C–H stretches of methylketene with 2 quanta

In methylketene (SMILES CC=C=O), take 3 C–H bonds that share their C atom, namely those of the CH₃ group, and no other motion. With Δrᵢ a bond's extension and Morse parameters a = (1.93, 1.96, 1.96) Å⁻¹, let xᵢ = aᵢΔrᵢ ∈ ℝ, pᵢ = −i∂/∂xᵢ and yᵢ = 1 − exp(−xᵢ). Masses, angles and B3LYP/def2-SVP force constants, rounded, give in cm⁻¹

H = 67.5p₁² + 69.7(p₂² + p₃²) − 3.21(p₁p₂ + p₁p₃) − 3.25p₂p₃ + 36100y₁² + 34000(y₂² + y₃²) + 330(y₁y₂ + y₁y₃) + 590y₂y₃.

With eigenvalues E₀ ≤ E₁ ≤ … counted by multiplicity, enclose the cluster E₄ to E₉, in which the bonds share 2 quanta. All claims are about this model, not about experiment.

Bounds, including derived ones and the highest Ritz value, are rounded outwards (lower ones down, upper ones up), and the fraction paid for each cross term is rounded up. Percentages come from the printed numbers.

Uncoupled, the Morse levels are 3122.019(v + ½) − 67.5(v + ½)² for bond 1 and 3078.831(v + ½) − 69.7(v + ½)² for bonds 2, 3. In products of those states the cluster's diagonal energies are 10429.1 for |200⟩; 10517.4 for |110⟩, |101⟩; 10330.1 for |020⟩, |002⟩; 10470.7 for |011⟩. Moving one quantum gives elements such as ⟨200|H|110⟩ = −36.9, ⟨110|H|101⟩ = −21.0, ⟨110|H|011⟩ = −27.0 and ⟨020|H|011⟩ = −28.6; for harmonic bonds 1 and 2 with a single quantum it would be −1.605·22.60 + 165/22.60 = −29.0, where 22.60 is the geometric mean of √(36100/67.5) and √(34000/69.7). The eigenvalues of this block are the usual local-mode estimate, and are not bounds.

To count levels, pay for each cross term out of its two squares (2|ab| ≤ a² + b²). That leaves 0.952 of the pᵢ² terms and (0.99, 0.986, 0.986) of the yᵢ² terms, so H is at least a sum of Morse oscillators with levels 3030.900(v + ½) − 64.26(v + ½)² for bond 1 and 2982.928(v + ½) − 66.3544(v + ½)² for bonds 2, 3. It gives E₄ ≥ 10016.8, which is 286 too low. But it has just 10 states with at most 2 quanta, and the lowest of the others, |003⟩, proves E₁₀ ≥ 12601.6.

That is 2057 above the highest Ritz value in those 10 products, 10544.78, so Temple's inequality, with that Ritz vector's variance, gives E₉ ≥ 10539.66. For the other levels it would divide by spacings inside the cluster. Lehmann's method needs only the outer gap: if (H − λ)(H − 12601.6) is negative on a j-dimensional space, then E_(10−j) > λ. The table gives the distance between Lehmann's and Ritz's bounds before rounding, for three levels and for the widest in the cluster, which is also given relative to the cluster's spread of 241.

quanta in the basis | functions | E₀ | E₄ | E₉ | widest | widest/spread | time
≤ 2 | 10 | 0.068 | 8.0 | 5.1 | 8.0 | 3.3% | 50 ms
≤ 4 | 35 | 0.00061 | 1.2 | 0.64 | 1.2 | 0.50% | 60 ms
≤ 6 | 84 | 1.1×10⁻⁵ | 0.017 | 0.012 | 0.017 | 0.0071% | 100 ms
≤ 8 | 165 | 6.1×10⁻⁷ | 0.00050 | 0.00032 | 0.00051 | 0.00021% | 400 ms

The best enclosures are 4587.74763 ≤ E₀ ≤ 4587.74764 and the following. The last column is the Ritz state's weight on products with all quanta in one bond, uncertified.

level | enclosure | block's eigenvalue | which is | weight
E₄ | [10302.3782, 10302.3788] | 10305.40 | too high | 0.84
E₅ | [10322.1739, 10322.1745] | 10324.65 | too high | 0.97
E₆ | [10401.7292, 10401.7297] | 10404.40 | too high | 0.82
E₇ | [10471.2800, 10471.2805] | 10473.34 | too high | 0.19
E₈ | [10540.4297, 10540.4302] | 10542.11 | too high | 0.15
E₉ | [10542.9660, 10542.9664] | 10544.77 | too high | 0.03

The same calculation encloses the lower clusters. The lowest 3 levels of a cluster span [103.59, 103.60] with 1 quantum and [99.350, 99.352] with 2. So for these C–H bonds the span provably shrinks from 1 to 2 quanta.

Gaps and ratios use the printed bounds unless stated. Intermediate decimals and uncertified values are each rounded from full precision.